Lowest energy at 3/2 flux quanta per cell in a rectangular lattice with plane group p2mg

A spinless charge in the infinite plane has H = (−i∇ − A)² + V, with

V = −0.3 C₁ − 0.2 C₂
C₁ = cos y
C₂ = sin x sin 2y

The coordinates are the phases bᵢ·r of the cell's reciprocal basis, so ∇² = ∂x² + 0.75∂y², with energies in units of ħ²b₁²/2m. Reciprocal vectors G = (h, j) have integer entries, and |G|² = h² + 0.75j². Lengths are in units of 1/b₁. The field B = curl A is uniform, and B times the cell's area is 2π × 3/2. Bound the bottom E₀ of the spectrum.

Bounds are rounded outwards (lower ones down, upper ones up) unless marked ≈, and the factors exp(−X/2) and √(1 − exp(−X)) below are rounded up. Percentages come from the printed numbers.

The cell's area is 4π²/√0.75, so B ≈ 0.2067483, and without V the Landau levels are (2n + 1)B. Term by term V ≥ −(0.3×1 + 0.2×1) = −0.5, and subdividing the cell proves V ≥ v = −0.435. Hence E₀ ≥ B + v ≥ −0.229. By the diamagnetic inequality, E₀ is also at least its value with no field, which plane waves put above −0.059. To mix the two, let K = (−i∇ − A)² ≥ B and write H = 0.6K + (0.4K + V). The bracket is at least the bottom of −0.4∇² + V, which plane waves put above −0.121. So E₀ ≥ 0.6B − 0.121 ≥ 0.003, better than either.

Let P project on the lowest Landau level. It turns a wave exp(iG·r) into exp(−X/2) times a unitary, with X = |G|²/2B. These are the waves of V and V²:

wave | G² | sum of coefficients' sizes ≤ | X | exp(−X/2) ≤
C₁ | 0.75 | 1 | 1.814 | 0.404
C₂ | 4 | 1 | 9.67 | 0.008
C₃ = sin x sin y | 1.75 | 1 | 4.23 | 0.121
C₄ = cos 2y | 3 | 1 | 7.26 | 0.027
C₅ = cos 2x | 4 | 1 | 9.67 | 0.008
C₆ = sin x sin 3y | 7.75 | 1 | 18.7 | 0.001
C₇ = cos 4y | 12 | 1 | 29.0 | 0.001
C₈ = cos 2x cos 4y | 16 | 1 | 38.7 | 0.001

So ‖PVP‖ ≤ 0.3×0.404 + 0.2×0.008 = 0.1228. Each wave leaks out of the level with amplitude √(1 − exp(−X)), so the squared coupling to higher levels is at most (0.3×0.915 + 0.2×1)² ≤ 0.2252. It's also at most ‖PV²P‖, and
V² = 0.055 + 0.06 C₃ + 0.045 C₄ − 0.01 C₅ + 0.06 C₆ − 0.01 C₇ + 0.01 C₈
makes that at most 0.055 + 0.06×0.121 + 0.045×0.027 + 0.01×0.008 + 0.06×0.001 + 0.01×0.001 + 0.01×0.001 ≤ 0.0637. The two blocks of H are at least B − 0.1228 ≥ 0.0839 and 3B + v ≥ 0.1852. The 2×2 matrix with that diagonal and squared coupling 0.0637 gives E₀ ≥ −0.123, which is no improvement. From above, the level's Gaussian state damps each wave by exp(−X). Centred at (0, 0)π, where C₁ ≈ 1.00 and C₂ ≈ 0, it gives E₀ ≤ 0.158.

The unitaries for (1, 0) and (0, 1) commute up to exp(±2πi × 2/3), so they reduce to 3×3 clock and shift matrices, times phases exp(iθ₁) and exp(iθ₂). Now let P keep N levels. At each θ, Ritz's method gives an upper bound. Any E < (2N + 1)B + v is a lower one if no eigenvalue falls below it on subtracting [PV²P − (PVP)²]/[(2N + 1)B + v − E] (Schur). The best state's energy is stationary in θ, so a grid of half-spacing δ misses it by at most ½Σ|V(G)|(|h| + |j|)²δ² ≈ 1.05δ², an allowance that the lower bounds include.

N | (2N + 1)B + v | E₀ ≥ | E₀ ≤ | width/(B − E₀) | allowance for θ | time
1 | 0.19 | −0.079 | 0.086 | 109% | 0.0036 | 0.2 s
2 | 0.60 | 0.013 | 0.086 | 48% | 0.00039 | 0.6 s
4 | 1.43 | 0.048 | 0.064 | 11% | 0.00039 | 0.7 s
8 | 3.08 | 0.0548 | 0.0578 | 2.0% | 4.4×10⁻⁵ | 1.8 s
20 | 8.04 | 0.055718 | 0.055785 | 0.044% | 4.4×10⁻⁵ | 5.3 s

So 0.055718 ≤ E₀ ≤ 0.055785, and the lattice lowers the energy by between 0.150963 and 0.151031. The lowest level's upper bound alone finds 80% of the proved 0.150963. At other fields:

flux quanta | B | E₀ | B − E₀
0 | 0 | [−0.059, −0.058] | [0.058, 0.059]
1 | 0.1378 | [0.011, 0.016] | [0.121, 0.127]
3/2 | 0.2067483 | [0.055718, 0.055785] | [0.150963, 0.151031]
4 | 0.5513 | [0.326, 0.327] | [0.224, 0.226]